Ground state of a quantum tree with three Dirichlet ends

The wires are BC, BD, DE, DO of length 1; AB, EO, EO of length 3. On each, the Hamiltonian is −d²/dx². At an end marked O, ψ = 0. At the vertices A to E, ψ is continuous and its outgoing slopes add up to zero. Bound the lowest level λ₁.

Bounds are rounded outwards (lower ones down, upper ones up), and the tabulated energies are rounded up. Gaps come from the printed bounds.

The total length is 13, and cutting AB, BC or BD would isolate a part from O, so rearrangement onto an interval with one free end gives λ₁ ≥ π²/676 ≥ 0.0146.

The torsion function w solves −w″ = 1. Its vertex values, named after the vertices, obey Σ(own − neighbour's)/ℓ = Σℓ/2, summed over a vertex's wires, of lengths ℓ:

2A − 2B = 9
−2A + 14B − 6C − 6D = 15
−2B + 2C = 1
−2B + 6D − 2E = 3
−6D + 10E = 21

So (A, B, C, D, E) = (207, 144, 151, 81, 78)/14.

wire | ℓ | w, with x from the first end | maximum | ∫w | ∫w²
AB | 3 | 207/14 − x²/2 | 207/14 at A | 279/7 | 534.93
BC | 1 | 72/7 + x − x²/2 | 151/14 at C | 223/21 | 112.79
BD | 1 | 72/7 − 4x − x²/2 | 72/7 at B | 341/42 | 67.61
DE | 1 | 81/14 + 2x/7 − x²/2 | 5.827 at x = 2/7 | 121/21 | 33.20
DO | 1 | 81/14 − 37x/7 − x²/2 | 81/14 at D | 125/42 | 11.65
EO | 3 | 39/7 − 5x/14 − x²/2 | 39/7 at E | 297/28 | 45.60
EO | 3 | 39/7 − 5x/14 − x²/2 | 39/7 at E | 297/28 | 45.60

For a positive function, the least value of −w″/w is a lower bound (Barta), so λ₁ ≥ 1/max w ≥ 0.06763. As a trial state, w gives λ₁ ≤ ∫w/∫w² ≈ 88.55/851.4, at most 0.1041.

A bound on λ₂ comes from the trace of the Green function. Between vertices it is the inverse R of the conductance matrix, and 7R has the lower triangle

A: 33
B: 12 12
C: 12 12 19
D: 5 5 5 5
E: 3 3 3 3 6

Setting ψ = 0 at all vertices lowers no level, and reduces Σ1/λₙ by T = Σℓ(Rᵤᵤ + Rᵤᵥ + Rᵥᵥ)/3 = (171 + 43 + 22 + 14 + 5 + 18 + 18)/21 = 97/7. It leaves the lowest levels π²/9 and π²/9. So 1/λ₁ ≤ T + 9/π², or λ₁ ≥ 0.06770, and 1/λ₂ ≤ T + 18/π² − 1/0.1041, or λ₂ ≥ 0.164.

The energy of w is 88.55/851.4 ≈ 0.104005, and its variance is 13/851.4 − 0.104005² ≈ 0.004452. Temple's bound is 0.104005 − 0.004452/(0.164 − 0.104005), so λ₁ ≥ 0.0297, no better than Barta's 0.06763. Each further step solves −v″ = w and replaces w by v. The table gives its energy and variance, and Temple's bound both with λ₂ ≥ 0.164 and with λ₂ ≥ 0.378, which an exact count of levels proves.

step | upper | variance | lower, with 0.164 | with 0.378 | smaller gap/upper | time so far
1 | 0.10401 | 0.004452 | 0.0297 | 0.0877 | 16% | <1 ms
2 | 0.094275 | 0.000181 | 0.09167 | 0.09363 | 0.68% | 1 ms
3 | 0.0936802 | 1.1×10⁻⁵ | 0.093523 | 0.093641 | 0.042% | 2 ms
4 | 0.09364378 | 6.75×10⁻⁷ | 0.0936341 | 0.0936414 | 0.0025% | 3 ms